A bound from hypervirial identities for a sextic potential on the line

(a) A particle on the line has H = −d²/dx² + V with V = x⁶/2 + 9x⁴ − x²/4 (ħ²/2m = 1). E₀ is its lowest energy. Bound E₀ from below using only the relations between the moments of an eigenstate.
(b) As in (a), with V = x⁶ + 9x⁴ − x²/4.
(c) As in (a), with V = 4x⁶ + 9x⁴ − x²/4.

Bounds are rounded outwards (lower ones down, upper ones up). Gaps and percentages come from the rounded numbers as printed.

(a) The ground state has no node, so work among even states. By symmetry all formulas are written for x > 0.

In an eigenstate the commutator of H with xⁿ⁺¹ d/dx averages to zero. Eliminating ψ′² by the equation of motion leaves E⟨xⁿ⟩ = ⟨xⁿV + xⁿ⁺¹V′/(2n + 2)⟩ − (n(n − 1)/4)⟨xⁿ⁻²⟩. A combination of these reads E⟨w⟩ = ⟨wU⟩, and if its weight w(x) is positive then E ≥ inf U.

Here
  n = 0: E = ⟨2x⁶ + 27x⁴ − x²/2⟩
  n = 2: E⟨x²⟩ = ⟨x⁸ + 15x⁶ − x⁴/3 − 1/2⟩
  n = 4: E⟨x⁴⟩ = ⟨4x¹⁰/5 + 63x⁸/5 − 3x⁶/10 − 3x²⟩
The weight w = x⁴ − 5x²/4 + 2/5 = (x² − 5/8)² + 3/320 gives wU = 4x¹⁰/5 + 227x⁸/20 − 73x⁶/4 + 673x⁴/60 − 16x²/5 + 5/8, and
  (20x⁴ − 25x² + 8)(U − 7/5) = 16x¹⁰ + 227x⁸ − 365x⁶ + 589x⁴/3 − 29x² + 13/10 = (x² − 1/10)²[(x² − 2/3)²(16x² + 3773/15) + 686x²/75 + 2458/135] + 311x⁴/1500 + 239x²/1250 ≥ 0
so E₀ ≥ 7/5 = 1.4.

Upper bound. The mean energy of any trial state is at least E₀. The state ψ = e^(−ax²/2) has ⟨xⁿ⁺²⟩/⟨xⁿ⟩ = (n + 1)/(2a), and kinetic energy a/2. So ⟨H⟩ = a/2 + 15/(16a³) + 27/(4a²) − 1/(8a), which has a minimum near a = 3.04, and a = 3 gives E₀ ≤ 3/2 + 5/144 + 3/4 − 1/24 = 323/144 < 2.244.

A more flexible state does better. Take ψ = (1 + 5x²/3)φ with φ = e^(−5x²/2), so that ψ′/φ = −25x³/3 − 5x/3. Averaging over the normalized φ², ⟨xⁿ⁺²⟩/⟨xⁿ⟩ = (n + 1)/10, so ⟨x²⟩ = 1/10, ⟨x⁴⟩ = 3/100, ⟨x⁶⟩ = 3/200, ⟨x⁸⟩ = 21/2000 and ⟨x¹⁰⟩ = 189/20000. Then
  norm = ⟨25x⁴/9 + 10x²/3 + 1⟩ = 1/12 + 1/3 + 1 = 17/12
  kinetic = ⟨625x⁶/9 + 250x⁴/9 + 25x²/9⟩ = 25/24 + 5/6 + 5/18 = 155/72
  potential = ⟨25x¹⁰/18 + 80x⁸/3 + 1073x⁶/36 + 49x⁴/6 − x²/4⟩ = 21/1600 + 7/25 + 1073/2400 + 49/200 − 1/40 = 4609/4800
and E₀ ≤ (155/72 + 4609/4800)/(17/12) = 44827/20400 < 2.198.

So 1.400 ≤ E₀ ≤ 2.198, a gap of 36% of the zero-point energy (2.19). Numerically (uncertified) E₀ ≈ 2.1912. On the same scale the lower bound misses it by 36%, and the upper bounds 2.244 and 2.198 by 2.4% and 0.31%.

(b) Here
  n = 0: E = ⟨4x⁶ + 27x⁴ − x²/2⟩
  n = 2: E⟨x²⟩ = ⟨2x⁸ + 15x⁶ − x⁴/3 − 1/2⟩
  n = 4: E⟨x⁴⟩ = ⟨8x¹⁰/5 + 63x⁸/5 − 3x⁶/10 − 3x²⟩
The weight w = x⁴ − 5x²/4 + 2/5 = (x² − 5/8)² + 3/320 gives wU = 8x¹⁰/5 + 101x⁸/10 − 349x⁶/20 + 673x⁴/60 − 16x²/5 + 5/8, and
  (20x⁴ − 25x² + 8)(U − 4/3) = 32x¹⁰ + 202x⁸ − 349x⁶ + 593x⁴/3 − 92x²/3 + 11/6 = (x² − 1/8)²[(x² − 2/3)²(32x² + 758/3) + 77x²/3 + 136/27] + 269x⁴/96 + 635x²/192 ≥ 0
so E₀ ≥ 4/3 > 1.333.

Upper bound. The state ψ = e^(−ax²/2) has ⟨xⁿ⁺²⟩/⟨xⁿ⟩ = (n + 1)/(2a), and kinetic energy a/2. So ⟨H⟩ = a/2 + 15/(8a³) + 27/(4a²) − 1/(8a), which has a minimum near a = 3.10, and a = 3 gives E₀ ≤ 3/2 + 5/72 + 3/4 − 1/24 = 41/18 < 2.278.

A more flexible state does better. Take ψ = (1 + x²)φ with φ = e^(−9x²/4), so that ψ′/φ = −9x³/2 − 5x/2. Averaging over the normalized φ², ⟨xⁿ⁺²⟩/⟨xⁿ⟩ = (n + 1)/9, so ⟨x²⟩ = 1/9, ⟨x⁴⟩ = 1/27, ⟨x⁶⟩ = 5/243, ⟨x⁸⟩ = 35/2187 and ⟨x¹⁰⟩ = 35/2187. Then
  norm = ⟨x⁴ + 2x² + 1⟩ = 1/27 + 2/9 + 1 = 34/27
  kinetic = ⟨81x⁶/4 + 45x⁴/2 + 25x²/4⟩ = 5/12 + 5/6 + 25/36 = 35/18
  potential = ⟨x¹⁰ + 11x⁸ + 75x⁶/4 + 17x⁴/2 − x²/4⟩ = 35/2187 + 385/2187 + 125/324 + 17/54 − 1/36 = 1261/1458
and E₀ ≤ (35/18 + 1261/1458)/(34/27) = 1024/459 < 2.231.

So 1.333 ≤ E₀ ≤ 2.231, a gap of 40% of the zero-point energy (2.22). Numerically (uncertified) E₀ ≈ 2.2188. On the same scale the lower bound misses it by 40%, and the upper bounds 2.278 and 2.231 by 2.7% and 0.55%.

(c) Here
  n = 0: E = ⟨16x⁶ + 27x⁴ − x²/2⟩
  n = 2: E⟨x²⟩ = ⟨8x⁸ + 15x⁶ − x⁴/3 − 1/2⟩
  n = 4: E⟨x⁴⟩ = ⟨32x¹⁰/5 + 63x⁸/5 − 3x⁶/10 − 3x²⟩
The weight w = x⁴ − 5x²/4 + 2/5 = (x² − 5/8)² + 3/320 gives wU = 32x¹⁰/5 + 13x⁸/5 − 253x⁶/20 + 673x⁴/60 − 16x²/5 + 5/8, and
  (20x⁴ − 25x² + 8)(U − 4/3) = 128x¹⁰ + 52x⁸ − 253x⁶ + 593x⁴/3 − 92x²/3 + 11/6 = (x² − 1/8)²[(x² − 2/3)²(128x² + 764/3) + 146x²/3 + 112/27] + 985x⁴/48 + 223x²/96 ≥ 0
so E₀ ≥ 4/3 > 1.333.

Add
  n = 6: E⟨x⁶⟩ = ⟨40x¹²/7 + 81x¹⁰/7 − 2x⁸/7 − 15x⁴/2⟩
The weight w = x⁶ + 3x⁴ − 13x²/3 + 4/3 = x²(x² − 1/2)² + 4(x² − 55/96)² + 47/2304 gives wU = 40x¹²/7 + 1077x¹⁰/35 + 299x⁸/105 − 1337x⁶/30 + 539x⁴/18 − 29x²/3 + 13/6, and
  (3x⁶ + 9x⁴ − 13x² + 4)(U − 38/25) = 120x¹²/7 + 3231x¹⁰/35 + 299x⁸/35 − 6913x⁶/50 + 11423x⁴/150 − 231x²/25 + 21/50 = (x² − 3/5)²[(2744/27)(x² − 3/28)² + 120x⁸/7 + 3951x⁶/35 + 920x⁴/27] + 10067x⁸/4725 + 90143x⁶/15750 ≥ 0
so E₀ ≥ 38/25 = 1.52.

Upper bound. The state ψ = e^(−ax²/2) has ⟨xⁿ⁺²⟩/⟨xⁿ⟩ = (n + 1)/(2a), and kinetic energy a/2. So ⟨H⟩ = a/2 + 15/(2a³) + 27/(4a²) − 1/(8a), which has a minimum near a = 3.40, and a = 7/2 gives E₀ ≤ 7/4 + 60/343 + 27/49 − 1/28 = 837/343 < 2.441.

A more flexible state does better. Take ψ = (1 + 3x²/2)φ with φ = e^(−21x²/8), so that ψ′/φ = −63x³/8 − 9x/4. Averaging over the normalized φ², ⟨xⁿ⁺²⟩/⟨xⁿ⟩ = 2(n + 1)/21, so ⟨x²⟩ = 2/21, ⟨x⁴⟩ = 4/147, ⟨x⁶⟩ = 40/3087, ⟨x⁸⟩ = 80/9261 and ⟨x¹⁰⟩ = 160/21609. Then
  norm = ⟨9x⁴/4 + 3x² + 1⟩ = 3/49 + 2/7 + 1 = 66/49
  kinetic = ⟨3969x⁶/64 + 567x⁴/16 + 81x²/16⟩ = 45/56 + 27/28 + 27/56 = 9/4
  potential = ⟨9x¹⁰ + 129x⁸/4 + 487x⁶/16 + 33x⁴/4 − x²/4⟩ = 160/2401 + 860/3087 + 2435/6174 + 11/49 − 1/42 = 6773/7203
and E₀ ≤ (9/4 + 6773/7203)/(66/49) = 91919/38808 < 2.369.

So 1.520 ≤ E₀ ≤ 2.369, a gap of 36% of the zero-point energy (2.36). Numerically (uncertified) E₀ ≈ 2.3596. On the same scale the lower bounds 1.333 and 1.520 miss it by 44% and 36%, and the upper bounds 2.441 and 2.369 by 3.4% and 0.40%.